Temple's inequality by Wick ordering in three dimensions

(a) A particle in three dimensions has H = −∇² + V with V = x⁴/2 + y²z² + z⁴/4 − xz/10 + y² + 4z² (ħ²/2m = 1). E₀ is its lowest energy. Enclose E₀ from the mean and variance of H in a Gaussian.
(b) As in (a), with V = x⁴/2 + y²z² + z⁴/4 + x² − xz/10 + y² + 4z².
(c) As in (a), with V = x⁴/2 + y²z² + z⁴/4 + 4x² − xz/10 + y² + 4z².

Bounds are rounded outwards (lower ones down, upper ones up), and energy variances are rounded up. Gaps and percentages come from the rounded numbers as printed.

(a) The ground state is unchanged by every reversal of coordinates that keeps V; let E₁ be the next such level. With V₀ = x² + y² + 4z²,
  V − V₀ = (1/2)(x² − z²/4 − 1)² + (7/32)(z² − 4/7)² + (1/4)(xz − 1/5)² + y²z² − 407/700
V₀'s first such excited state is the one that grows as x² times its Gaussian, at 1 + 1 + 2 + 2 + 2 = 8, so E₁ ≥ 8 − 407/700 > 37/5 = ρ. If E₁ ≥ ρ, then (H − E₀)(H − ρ) ≥ 0, so a state of mean energy η < ρ and variance σ² gives Temple's bounds η − σ²/(ρ − η) ≤ E₀ ≤ η.

If a Gaussian φ² gives x the variance α, the Wick powers :x²: = x² − α, :x³: = x³ − 3αx and :x⁴: = x⁴ − 6αx² + 3α² are orthogonal, with ⟨(:xⁿ:)²⟩ = n!αⁿ. Mixed powers are their products. In them, the constant term of Hφ/φ is η and the rest gives σ².

Take φ = e^(−x²/2 − y²/2 − z²), with variances (1/2, 1/2, 1/4). Then
  Hφ/φ = x⁴/2 + y²z² + z⁴/4 − x² − xz/10 + 4
    = (1/2):x⁴: + :y²z²: + (1/4):z⁴: + (1/2):x²: − (1/10):xz: + (1/4):y²: + (7/8):z²: + 259/64
  σ² = (1/2)²(3/2) + (1/16) + (1/4)²(3/32) + (1/2)²(1/2) + (1/10)²(1/8) + (1/4)²(1/2) + (7/8)²(1/8) ≤ 0.697
with 54% of that from :x⁴:. So η = 259/64 and E₀ ≥ 259/64 − 0.697/(37/5 − 259/64) > 3.839.

Take φ = e^(−5x²/8 − y²/2 − 9z²/8), with variances (2/5, 1/2, 2/9). Then
  Hφ/φ = x⁴/2 + y²z² + z⁴/4 − 25x²/16 − xz/10 − 17z²/16 + 9/2
    = (1/2):x⁴: + :y²z²: + (1/4):z⁴: − (29/80):x²: − (1/10):xz: + (2/9):y²: − (11/48):z²: + 10873/2700
  σ² = (1/2)²(384/625) + (4/81) + (1/4)²(128/2187) + (29/80)²(8/25) + (1/10)²(4/45) + (2/9)²(1/2) + (11/48)²(8/81) ≤ 0.28
with 55% of that from :x⁴:. So η = 10873/2700 and E₀ ≥ 10873/2700 − 0.28/(37/5 − 10873/2700) > 3.944.

So 3.944 ≤ E₀ ≤ 4.028, a gap of 2.1% of the zero-point energy. Numerically (uncertified) E₀ ≈ 3.9940. On the same scale the lower bounds 3.839 and 3.944 miss it by 3.9% and 1.3%, and the upper bounds 4.047 and 4.028 by 1.3% and 0.85%.

(b) With V₀ = x² + y² + 4z²,
  V − V₀ = (1/2)(x² − z²/2)² + z⁴/8 + (1/2)(xz − 1/10)² + y²z² − 1/200
V₀'s first such excited state is the one that grows as x² times its Gaussian, at 1 + 1 + 2 + 2 + 2 = 8, so E₁ ≥ 8 − 1/200 > 79/10 = ρ.

Take φ = e^(−3x²/4 − y²/2 − z²), with variances (1/3, 1/2, 1/4). Then
  Hφ/φ = x⁴/2 + y²z² + z⁴/4 − 5x²/4 − xz/10 + 9/2
    = (1/2):x⁴: + :y²z²: + (1/4):z⁴: − (1/4):x²: − (1/10):xz: + (1/4):y²: + (7/8):z²: + 283/64
  σ² = (1/2)²(8/27) + (1/16) + (1/4)²(3/32) + (1/4)²(2/9) + (1/10)²(1/12) + (1/4)²(1/2) + (7/8)²(1/8) ≤ 0.285
with 34% of that from :z²:. So η = 283/64 and E₀ ≥ 283/64 − 0.285/(79/10 − 283/64) > 4.339.

Take φ = e^(−3x²/4 − 9y²/16 − 9z²/8), with variances (1/3, 4/9, 2/9). Then
  Hφ/φ = x⁴/2 + y²z² + z⁴/4 − 5x²/4 − xz/10 − 17y²/64 − 17z²/16 + 39/8
    = (1/2):x⁴: + :y²z²: + (1/4):z⁴: − (1/4):x²: − (1/10):xz: − (25/576):y²: − (41/144):z²: + 5711/1296
  σ² = (1/2)²(8/27) + (256/6561) + (1/4)²(128/2187) + (1/4)²(2/9) + (1/10)²(2/27) + (25/576)²(32/81) + (41/144)²(8/81) ≤ 0.141
with 53% of that from :x⁴:. So η = 5711/1296 and E₀ ≥ 5711/1296 − 0.141/(79/10 − 5711/1296) > 4.366.

So 4.366 ≤ E₀ ≤ 4.407, a gap of 0.93% of the zero-point energy. Numerically (uncertified) E₀ ≈ 4.3943. On the same scale the lower bounds 4.339 and 4.366 miss it by 1.3% and 0.64%, and the upper bounds 4.422 and 4.407 by 0.63% and 0.29%.

(c) With V₀ = 4x² + y² + 4z²,
  V − V₀ = (1/2)(x² − z²/2)² + z⁴/8 + (1/2)(xz − 1/10)² + y²z² − 1/200
V₀'s first such excited state is the one that grows as y² times its Gaussian, at 2 + 1 + 2 + 2 + 2 = 9, so E₁ ≥ 9 − 1/200 > 89/10 = ρ.

Take φ = e^(−x² − y²/2 − z²), with variances (1/4, 1/2, 1/4). Then
  Hφ/φ = x⁴/2 + y²z² + z⁴/4 − xz/10 + 5
    = (1/2):x⁴: + :y²z²: + (1/4):z⁴: + (3/4):x²: − (1/10):xz: + (1/4):y²: + (7/8):z²: + 337/64
  σ² = (1/2)²(3/32) + (1/16) + (1/4)²(3/32) + (3/4)²(1/8) + (1/10)²(1/16) + (1/4)²(1/2) + (7/8)²(1/8) ≤ 0.29
with 33% of that from :z²:. So η = 337/64 and E₀ ≥ 337/64 − 0.29/(89/10 − 337/64) > 5.1858.

Take φ = e^(−13x²/12 − 7y²/12 − 13z²/12), with variances (3/13, 3/7, 3/13). Then
  Hφ/φ = x⁴/2 + y²z² + z⁴/4 − 25x²/36 − xz/10 − 13y²/36 − 25z²/36 + 11/2
    = (1/2):x⁴: + :y²z²: + (1/4):z⁴: − (1/468):x²: − (1/10):xz: − (61/468):y²: + (263/3276):z²: + 6203/1183
  σ² = (1/2)²(1944/28561) + (324/8281) + (1/4)²(1944/28561) + (1/468)²(18/169) + (1/10)²(9/169) + (61/468)²(18/49) + (263/3276)²(18/169) ≤ 0.0679
with 58% of that from :y²z²:. So η = 6203/1183 and E₀ ≥ 6203/1183 − 0.0679/(89/10 − 6203/1183) > 5.2248.

So 5.2248 ≤ E₀ ≤ 5.2435, a gap of 0.36% of the zero-point energy. Numerically (uncertified) E₀ ≈ 5.23788. On the same scale the lower bounds 5.1858 and 5.2248 miss it by 0.99% and 0.25%, and the upper bounds 5.2657 and 5.2435 by 0.53% and 0.11%.